A rank-one comparison for the transverse-field Ising model on a square

Each site has a spin ½ with Pauli matrices X, Y, Z, and a string is a product of these. Enclose the lowest eigenvalue E₀ of
  (a) H = −2Z₁Z₂ − 2Z₁Z₄ − 2Z₂Z₃ − 2Z₃Z₄ − 3X₁ − 2X₂ − 2X₃ − 2X₄
  (b) H = 2Z₁Z₂ + Z₁Z₄ + Z₂Z₃ + 2Z₃Z₄ − 3X₁ − 3X₂ − 3X₃ − 3X₄

Bounds, including intermediate ones, are rounded outwards (lower ones down, upper ones up). Percentages come from the rounded numbers as printed.

(a) Write H = T + V, with T the field. Flipping all spins changes neither. In the Z basis and in binary order from all up, with the first spin kept up, V = −8, 0, 0, 0, 0, 8, 0, 0. Adding the two minima gives E₀ ≥ −9 − 8 = −17.

By Perron–Frobenius the ground state is even under that flip, and an even excitation of T's ground state φ reverses at least two X's. In the even sector, T's lowest level is −9 and its next is Δ = 2(2 + 2) = 8 higher, so there T ≥ −1 − 8|φ⟩⟨φ|. With D = V + 10.63, this gives H + 11.63 ≥ D − Δ|φ⟩⟨φ|. As D is positive, the right side is nonnegative just when ⟨φ|D⁻¹|φ⟩ ≤ 1/Δ, and φ weights all configurations equally. Counting equal values of V together, 8⟨φ|D⁻¹|φ⟩ is
  1/2.63 + 6/10.63 + 1/18.63 ≤ 0.9984 ≤ 8/8,
which proves E₀ ≥ −11.63.

For an upper bound, start from the state with X₁ = X₂ = X₃ = X₄ = 1. With c = cos θ and s = sin θ, U = exp(iθG/2) has U†PU = cP + i·sPG if P anticommutes with G. Apply U in turn for
  G = Z₂Y₃, c₁ = 15/17, s₁ = 8/17
  G = Z₃Y₄, c₂ = 15/17, s₂ = 8/17
  G = Y₁Z₄, c₃ = 15/17, s₃ = 8/17
  G = Z₁Y₂, c₄ = 12/13, s₄ = 5/13
Only products of the fixed strings have nonzero means in the starting state, so ⟨Z₁Z₂⟩ = s₁s₂s₃c₄ + c₁s₄ = 27819/63869, ⟨Z₁Z₄⟩ = s₃ = 8/17, ⟨Z₂Z₃⟩ = s₁c₄ + c₁s₂s₃s₄ = 32544/63869, ⟨Z₃Z₄⟩ = s₂ = 8/17, ⟨X₁⟩ = c₃c₄ = 180/221, ⟨X₂⟩ = c₁c₄ − s₁s₂s₃s₄ = 49460/63869, ⟨X₃⟩ = c₁c₂ = 225/289, ⟨X₄⟩ = c₂c₃ = 225/289. This gives ⟨H⟩ = −2·(27819/63869) − 2·(8/17) − 2·(32544/63869) − 2·(8/17) − 3·(180/221) − 2·(49460/63869) − 2·(225/289) − 2·(225/289) ≤ −10.8789.

Hence −11.63 ≤ E₀ ≤ −10.8789, a gap of 40% of the trial energy's depth below the lowest level of the field alone (at −9). Numerically (uncertified) E₀ ≈ −11.1645, so the lower bound has 62% of the slack.

(b) Now V = 6, 0, 0, 2, 0, −6, −2, 0. Adding the two minima gives E₀ ≥ −12 − 6 = −18.

In the even sector, T's lowest level is −12 and its next is Δ = 2(3 + 3) = 12 higher, so there T ≥ −12|φ⟩⟨φ|. With D = V + 12.91, this gives H + 12.91 ≥ D − Δ|φ⟩⟨φ|. Then 8⟨φ|D⁻¹|φ⟩ is
  1/6.91 + 1/10.91 + 4/12.91 + 1/14.91 + 1/18.91 ≤ 0.6662 ≤ 8/12,
which proves E₀ ≥ −12.91.

For an upper bound, take these blocks side by side (unnormalized, with Z = 1 on ↑):
  3|↑↑⟩ + 4|↑↓⟩ + 4|↓↑⟩ + 3|↓↓⟩ on sites 1 and 2, with ⟨X₁⟩ = ⟨X₂⟩ = 24/25, ⟨Z₁⟩ = ⟨Z₂⟩ = 0, ⟨Z₁Z₂⟩ = −7/25
  3|↑↑⟩ + 4|↑↓⟩ + 4|↓↑⟩ + 3|↓↓⟩ on sites 3 and 4, with ⟨X₃⟩ = ⟨X₄⟩ = 24/25, ⟨Z₃⟩ = ⟨Z₄⟩ = 0, ⟨Z₃Z₄⟩ = −7/25
A term's mean is the product of its parts' means in the blocks. This gives ⟨H⟩ = 2·(−7/25) + 2·(−7/25) − 3·(24/25) − 3·(24/25) − 3·(24/25) − 3·(24/25) = −12.64.

Hence −12.91 ≤ E₀ ≤ −12.64, a gap of 42% of the trial energy's depth below the lowest level of the field alone (at −12). Numerically E₀ ≈ −12.8746, so the upper bound has 87% of the slack.